Pairing of 8 active spin-½ atoms in shells of a circular trap: quasi-spin bounds

Above four frozen levels, the model keeps four levels at ε = 0, 1, 2, 3 (in model units), with room for 5, 6, 7, 8 time-reversed pairs. Of the 8 spin-½ atoms, one in level 1 and one in level 2 stay unpaired (seniority 2), and their fixed energy 1 is left out. With p_j pairs in level j, and S₊ = Σ S_j₊ creating a pair in any state,
H = 2 p₂ + 4 p₃ + 6 p₄ − G S₊S₋, G = 0.6.
Bound the lowest energy E in this sector.

Bounds are rounded outwards (lower ones down, upper ones up), and the terms that go into them to the safe side. Gaps come from the printed numbers, unless stated otherwise.

Blocking leaves Ω = 4, 5, 7, 8 places for 3 pairs. The levels are quasi-spins 2, 5/2, 7/2, 4, with S_j₊S_j₋ = p_j(Ω_j − p_j + 1). The Fermi sea p = (3, 0, 0, 0) gives E ≤ 0 − 0.6·(3·2) = −3.6. The total quasi-spin is ≤ 12, so its Casimir gives S₊S₋ ≤ 3·22 = 66 and E ≥ 0 − 0.6·66 = −39.6. The state φ that attains 66 fills each level to 1/8, and has energy (1/8)·86 − 39.6 ≤ −28.85.

Cauchy–Schwarz. With weights w = 0.215, 0.228, 0.277, 0.28 of sum 1, S₊S₋ ≤ Σ S_j₊S_j₋/w_j, so H ≥ Σ f_j(p_j) with convex f_j:
f₁ = −(0.6/0.215) p(5 − p), increments −11.16, −5.58, 0, 5.58
f₂ = 2 p − (0.6/0.228) p(6 − p), increments −11.16, −5.89, −0.63, 4.63, 9.89
f₃ = 4 p − (0.6/0.277) p(8 − p), increments −11.16, −6.83, −2.50, 1.83, 6.17, 10.50, 14.83
f₄ = 6 p − (0.6/0.28) p(9 − p), increments −11.14, −6.86, −2.57, 1.71, 6.00, 10.29, 14.57, 18.86
The 3 smallest increments end at −11.16 (next: −11.14) and give p = (1, 1, 1, 0), so E ≥ −11.163 − 11.158 − 11.163 + 0 ≥ −33.49.

Cooper pairs as bosons. Since p_j ≥ S_j₊S_j₋/Ω_j, Cauchy–Schwarz shows that each pair has at least the energy z, for any z < 0 with G Σ Ω_j/(2ε_j − z) ≤ 1. At z = −11.157 that sum is 0.6·(4/11.157 + 5/13.157 + 7/15.157 + 8/17.157) < 1, so E ≥ 3·(−11.157) ≥ −33.48.

Two-level pieces. Write H as a sum of three pieces, each with one step of the spectrum and a share of G, so that E is at least the sum of their minima. With q pairs above level k, a piece is tridiagonal in q, for two quasi-spins that Perron–Frobenius makes maximal.
k | piece | quasi-spins | q | lowest ≥
1 | 2 q − 0.204 S₊S₋ | 2, 10 | 0 to 3 | −8.852
2 | 2 q − 0.222 S₊S₋ | 9/2, 15/2 | 0 to 3 | −11.412
3 | 2 q − 0.174 S₊S₋ | 8, 4 | 0 to 3 | −9.985
Piece 1 has diagonal (−1.224, −3.304, −4.568, −5.016) and off-diagonal −0.204·(√120, √228, √216). Shifted by 8.852, its pivots are 7.63, 4.89, 2.34, 0.0026 > 0.
Piece 2 has diagonal (−4.662, −4.882, −4.214, −2.658) and off-diagonal −0.222·(√315, √448, √351). Shifted by 11.412, its pivots are 6.75, 4.23, 1.98, 0.010 > 0.
Piece 3 has diagonal (−7.308, −4.612, −1.22, 2.868) and off-diagonal −0.174·(√336, √420, √288). Shifted by 9.985, its pivots are 2.68, 1.57, 0.681, 0.047 > 0.
Summing all three, E ≥ −30.249.

Barta. No off-diagonal element of H is positive, so E is at least the least local energy Hψ/ψ of any ψ > 0. With the amplitude Π x_j^p_j on each placement of the 3 pairs, Hψ/ψ = Σ 2ε_j p_j − G[3 + (Σ p_j/x_j)(Σ (Ω_j − p_j) x_j)]. For x = 1, 0.848, 0.7361, 0.6503, the five lowest of the 20 fillings p and the highest are
(3, 0, 0, 0): 0 − 0.6·(3 + 3·15.5951) ≥ −29.872
(0, 0, 3, 0): 12 − 0.6·(3 + 4.075534·16.3868) ≥ −29.871
(0, 3, 0, 0): 6 − 0.6·(3 + 3.53774·16.0511) ≥ −29.871
(0, 0, 0, 3): 18 − 0.6·(3 + 4.6133·16.6442) ≥ −29.871
(0, 0, 2, 1): 14 − 0.6·(3 + 4.2548·16.4726) ≥ −29.853
(1, 0, 0, 2): 12 − 0.6·(3 + 4.075504·16.2945) ≥ −29.645
So E ≥ −29.872.

The projected BCS state (S₁₊ + 0.85 S₂₊ + 0.74 S₃₊ + 0.65 S₄₊)³|blocked⟩/3! has a squared norm of about 471, the t³ coefficient of (1 + t)⁴ (1 + 0.7225 t)⁵ (1 + 0.5476 t)⁷ (1 + 0.4225 t)⁸. It has ⟨p⟩ ≈ 0.774, 0.727, 0.790, 0.709 and, from unrounded values, Σ 2ε_j⟨p_j⟩ ≤ 8.87077 and ⟨S₊S₋⟩ ≥ 64.40558, so E ≤ 8.87077 − 0.6·64.40558 ≤ −29.7725. Barta's least and greatest local energies Hψ/ψ for a converged ψ > 0 (20 components, 10 ms) give −29.7728 ≤ E ≤ −29.7727, with ⟨p⟩ ≈ 0.773, 0.729, 0.788, 0.711. That upper bound is a gain of 26.1727 on the sea, of which this projected state misses 0.00076%.

The column G = 0.6 gives the gap from each lower bound above to −29.7727, as a share of that gain. The other two use their own gains, and retuned, unrounded bounds.
method | G = 0.15 | G = 0.6 | G = 2.4 | time
Casimir | 335% | 38% | 7.9% | <1 ms
Cauchy–Schwarz | 23% | 14% | 11% | 30 ms
bosons | 61% | 14% | 5.2% | 60 ms
two-level pieces | 49% | 1.8% | 0.087% | 30 ms
Barta | 18% | 0.38% | 0.016% | 20 ms